Bounds on the charge gap of a C₁₂H₁₂ non-Kekulé diradical with one pentagon in the Hubbard model

The molecule is C₁₂H₁₂, with the SMILES [CH2]C(=C)C=CC=C1C=CC=C1[CH2]. Its 12 carbons, numbered in that order, have one π orbital each, and the 12 bonds are 1–2–3, 4–5–…–12, 2–4 and 7–11. The Hamiltonian is H = −t Σ hᵢⱼ + U Σ nᵢ↑nᵢ↓, where hᵢⱼ = Σσ (c†ᵢσ cⱼσ + h.c.) hops along a bond. Here t = 1 and U = 3, so energies are in units of t.

E(N) is the lowest energy of this finite lattice model with N π electrons and any spin. We bound Δ = E(13) + E(11) − 2E(12), the model's ionization energy less its electron affinity.

Bounds are rounded outwards (lower ones down, upper ones up). Differences and percentages come from the printed numbers.

The Hückel levels are −2.2585, −1.8903, −1.3220, −1, −0.6837, 0 (twice), 0.3831, 1.1380, 1.6800, 1.8513 and 2.1021, so 12 free electrons leave an open shell, with two in the two orbitals at 0.

energy | N = 11 | N = 12 | N = 13 | second difference
free electrons | −14.3090 | −14.3090 | −14.3090 | 0.0000
least interaction energy | 0 | 0 | 3 | 3
best determinant found (upper bounds) | −7.624 | −6.718 | −4.917 | 0.895
Lanczos vector (upper bounds) | −8.904 | −7.839 | −5.988 | 0.786

The Lanczos vectors have spins 1/2, 1 and 1/2. To prove Δ > 0, lower bounds on E(11) and E(13) must add up to more than 2×(−7.839) = −15.678. For each N we minimize ⟨H⟩ over moments for which ⟨A†B⟩ is a positive semidefinite matrix and ⟨A†(Σnᵢ − N)⟩ = 0, averaging over the symmetry (1↔3), and verify the dual solution in interval arithmetic. For N = 11 and 13 every multiplet has a member with total Sᶻ = ½, so that is fixed too. Rung 0 draws A and B from 1, cᵢσ, nᵢ, nᵢ↑nᵢ↓, cᵢ↑cᵢ↓ and the spins Sᵢ, and each later rung adds a family, all together with adjoints, spin-rotated images and i ↔ j.

rung | added | most moments | seconds | E(11) ≥ | E(12) ≥ | E(13) ≥ | Δ ≥ | Δ ≤
0 | – | 758 | 1.6 | −14.303 | −14.258 | −11.310 | −9.935 | 13.624
1 | nᵢ↓cᵢ↑ on the 12 atoms | 1092 | 2.3 | −9.965 | −8.962 | −7.066 | −1.353 | 3.032
2 | Sᶻᵢcⱼ↑ + S⁻ᵢcⱼ↓ on the 12 bonds | 2352 | 15 | −9.418 | −8.344 | −6.509 | −0.249 | 1.796
3 | c†ᵢσ cⱼσ′ and cᵢσ cⱼσ′ on the 12 bonds | 4096 | 71 | −9.381 | −8.278 | −6.466 | −0.169 | 1.664

No rung decides the sign of Δ, which the trial states put at 0.786. The last brackets on the three energies are 0.477, 0.439 and 0.478 wide, which makes that on Δ 1.833 wide, or 233% of the trial states' |Δ|.

Rung 2 gives these bounds when it is told less about the sector.

rung 2 with | E(11) ≥ | E(12) ≥ | E(13) ≥ | Δ ≥ | Δ ≤
no condition on Sᶻ | −9.460 | −8.344 | −6.535 | −0.317 | 1.796
only ⟨Σnᵢ⟩ = N | −9.460 | −8.344 | −6.535 | −0.317 | 1.796

These are some of the last rung's uncertified moments, with the symmetry-averaged trial states' in brackets.

moment | N = 11 | N = 12 | N = 13
⟨n₁⟩ | 0.941 (0.973) | 0.999 (0.999) | 1.042 (1.013)
⟨n₂⟩ | 0.924 (0.968) | 0.998 (0.999) | 1.059 (1.018)
⟨n₄⟩ | 0.900 (0.890) | 0.991 (0.997) | 1.074 (1.054)
⟨n₅⟩ | 0.914 (0.930) | 0.998 (0.999) | 1.071 (1.052)
⟨n₆⟩ | 0.883 (0.843) | 0.985 (0.990) | 1.079 (1.073)
⟨n₇⟩ | 0.920 (0.923) | 1.011 (1.011) | 1.109 (1.133)
⟨n₈⟩ | 0.910 (0.867) | 1.016 (1.016) | 1.136 (1.189)
Σ⟨nᵢ↑nᵢ↓⟩ | 1.054 (1.228) | 1.394 (1.492) | 2.053 (2.209)

For other values of U rung 2 gives:

U | E(11) | E(12) | E(13) | Δ ≥ | trial Δ | Δ ≤
1 | [−12.211, −12.091] | [−11.863, −11.702] | [−11.261, −11.119] | −0.068 | 0.194 | 0.516
2 | [−10.619, −10.304] | [−9.894, −9.545] | [−8.700, −8.365] | −0.229 | 0.421 | 1.119
4 | [−8.506, −7.825] | [−7.132, −6.536] | [−4.592, −3.922] | −0.026 | 1.325 | 2.517
8 | [−6.420, −5.453] | [−4.306, −3.738] | [1.538, 2.452] | 2.594 | 4.475 | 5.611
16 | [−4.904, −3.906] | [−2.288, −1.947] | [11.090, 12.030] | 10.080 | 12.018 | 12.700